Weighted Anderson clusters for the spin-½ Heisenberg distorted diamond chain

Each cell n ∈ ℤ has spins aₙ, bₙ and cₙ of length ½ (ħ = 1), and

H = Σₙ [aₙ·bₙ + cₙ·aₙ₊₁ + 1.5 bₙ·cₙ − aₙ·cₙ − bₙ·aₙ₊₁].

Bound the ground-state energy per cell, e, by sharing each coupling among its copies in a finite cluster, equally and then optimally.

Gaps and percentage ranges come from the printed, rounded bounds, and the ranges are rounded outwards (lower ends down, upper ends up).

If the translates of K add up to H, then e is at least K's lowest level. All bounds are verified and rounded outwards. On the consecutive sites a₁, b₁, c₁, a₂ (written a₁…a₂), equal shares give

K = a₁·b₁ + c₁·a₂ + (3/2) b₁·c₁ − a₁·c₁ − b₁·a₂.

For total spin 0, with a₁ + b₁ of length 0 or 1, the matrix is [[−3/2, 7√3/8], [7√3/8, 3/4]]. The sectors of K begin at −(3 + 2√57)/8 ≈ −2.2625 for total spin 0 (2 multiplets), −1.625 for 1 (3) and 0.375 for 2 (1). So e ≥ −2.263.

On a₁…a₃, equal shares give

K = (1/2) (a₁·b₁ + a₂·b₂ + c₁·a₂ + c₂·a₃) + (3/4) (b₁·c₁ + b₂·c₂) − (1/2) (a₁·c₁ + a₂·c₂ + b₁·a₂ + b₂·a₃).

The sectors of K begin at −2.066 for total spin ½ (14 multiplets), −1.642 for 3/2 (14), −0.718 for 5/2 (6) and 0.375 for 7/2 (1). So e ≥ −2.066.

The lowest multiplet has ⟨a₁·b₁⟩ = −0.48 and ⟨a₂·b₂⟩ = −0.40; ⟨c₁·a₂⟩ = −0.40 and ⟨c₂·a₃⟩ = −0.48; ⟨a₁·c₁⟩ = 0.242 and ⟨a₂·c₂⟩ = 0.211; ⟨b₁·a₂⟩ = 0.211 and ⟨b₂·a₃⟩ = 0.242. To first order, moving part of a positive coupling to a copy with a higher mean, or of a negative coupling to a copy with a lower mean, raises the level. Optimizing and rounding gives

K = 0.25 a₁·b₁ + 0.75 a₂·b₂ + 0.75 c₁·a₂ + 0.25 c₂·a₃ + 0.75 b₁·c₁ + 0.75 b₂·c₂ − 0.5 a₁·c₁ − 0.5 a₂·c₂ − 0.5 b₁·a₂ − 0.5 b₂·a₃.

The sectors of K begin at −2.0423 for total spin ½, −1.712 for 3/2, −0.862 for 5/2 and 0.375 for 7/2. So e ≥ −2.043. This cluster's −2.042 in the table below uses the shares before rounding.

Matrix-product states of bond dimension χ give e ≤ −1.904 (χ = 2), −1.975 (χ = 4), −1.984 (χ = 8), −1.986 (χ = 16) and −1.987 (χ = 48). For 13 of the 29 clusters tried, picked by their results, the table has the lower bound with equal shares, that level's total spin, and the bound with optimized shares. A gap is the distance to −1.987 as a fraction of |e| ≈ 1.987.

cluster | spins | states | equal shares | total spin | gap | optimized | gap | time
a₁…a₂ | 4 | 16 | −2.263 | 0 | 14% | −2.263 | 14% | 0.01 s
b₁…c₂ | 5 | 32 | −2.106 | ½ | 6.0% | −2.106 | 6.0% | 0.01 s
a₁…c₂ | 6 | 64 | −2.212 | 0 | 11% | −2.106 | 6.0% | 0.02 s
a₁…a₃ | 7 | 128 | −2.066 | ½ | 4.0% | −2.042 | 2.8% | 0.03 s
a₁…b₃ | 8 | 256 | −2.107 | 0 | 6.0% | −2.042 | 2.8% | 0.06 s
a₁…c₃ | 9 | 512 | −2.076 | ½ | 4.5% | −2.025 | 1.9% | 0.2 s
a₁…a₄ | 10 | 1024 | −2.073 | 0 | 4.3% | −2.025 | 1.9% | 0.3 s
b₁…c₄ | 11 | 2048 | −2.050 | ½ | 3.2% | −2.015 | 1.4% | 0.3 s
a₁…c₄ | 12 | 4096 | −2.073 | 0 | 4.3% | −2.015 | 1.4% | 1 s
b₁…a₅ | 12 | 4096 | −2.073 | 0 | 4.3% | −2.015 | 1.4% | 1 s
c₁…b₅ | 12 | 4096 | −2.096 | 0 | 5.5% | −2.016 | 1.5% | 2 s
a₁…a₅ | 13 | 8192 | −2.034 | ½ | 2.4% | −2.006 | 0.96% | 1 s
a₁…b₅ | 14 | 16384 | −2.055 | 0 | 3.4% | −2.006 | 0.96% | 4 s

So −2.006 ≤ e ≤ −1.987. The lower bound comes from the row a₁…a₅, whose shares are listed below. Optimized, a₁…c₃ already beats the −2.034 of 13 spins with equal shares. On b₁…c₄ optimizing gains 0.035. With the rest kept equal, reweighting aₙ·bₙ and cₙ·aₙ₊₁ alone recovers 10% of the unrounded gain; bₙ·cₙ alone, 50%; aₙ·cₙ and bₙ·aₙ₊₁ alone, 5% (separate gains need not add up).

On a₁…a₅, the rounded shares below, listed from left to right, prove e ≥ −2.006. At the optimum, some state of the lowest level gives all copies of a term one mean. The means are uncertified.

term | copies' means at equal shares | new shares | common mean at the optimum | trial state
aₙ·bₙ | −0.50, −0.35, −0.37, −0.43 | 0.07, 0.34, 0.4, 0.19 | −0.391 | −0.384
cₙ·aₙ₊₁ | −0.43, −0.37, −0.35, −0.50 | 0.19, 0.4, 0.34, 0.07 | −0.391 | −0.384
bₙ·cₙ | −0.48, −0.54, −0.54, −0.48 | 0.18, 0.57, 0.57, 0.18 | −0.525 | −0.527
aₙ·cₙ | 0.24, 0.21, 0.21, 0.22 | −0.07, −0.28, −0.42, −0.23 | 0.218 | 0.215
bₙ·aₙ₊₁ | 0.22, 0.21, 0.21, 0.24 | −0.23, −0.42, −0.28, −0.07 | 0.218 | 0.215

The classical energy is −1.375, so fluctuations deepen it by 44.5 to 45.9%. Linear spin-wave theory gives −1.8903, above [−2.006, −1.987].

With coupling J on aₙ·cₙ and bₙ·aₙ₊₁, the cluster a₁…a₃ has these rounded best shares. The upper bounds use χ ≤ 16.

J | equal-share bound | shares of aₙ·bₙ | cₙ·aₙ₊₁ | bₙ·cₙ | aₙ·cₙ | bₙ·aₙ₊₁ | e ≥ | e ≤
−0.25 | −1.734 | 0.3, 0.7 | 0.7, 0.3 | 0.75, 0.75 | −0.1, −0.15 | −0.1, −0.15 | −1.715 | −1.672
−0.5 | −1.843 | 0.25, 0.75 | 0.75, 0.25 | 0.75, 0.75 | −0.25, −0.25 | −0.25, −0.25 | −1.822 | −1.775
−1.5 | −2.295 | 0.25, 0.75 | 0.75, 0.25 | 0.75, 0.75 | −0.5, −1 | −1, −0.5 | −2.269 | −2.204
−2 | −2.527 | 0.25, 0.75 | 0.75, 0.25 | 0.75, 0.75 | −0.75, −1.25 | −1.25, −0.75 | −2.499 | −2.426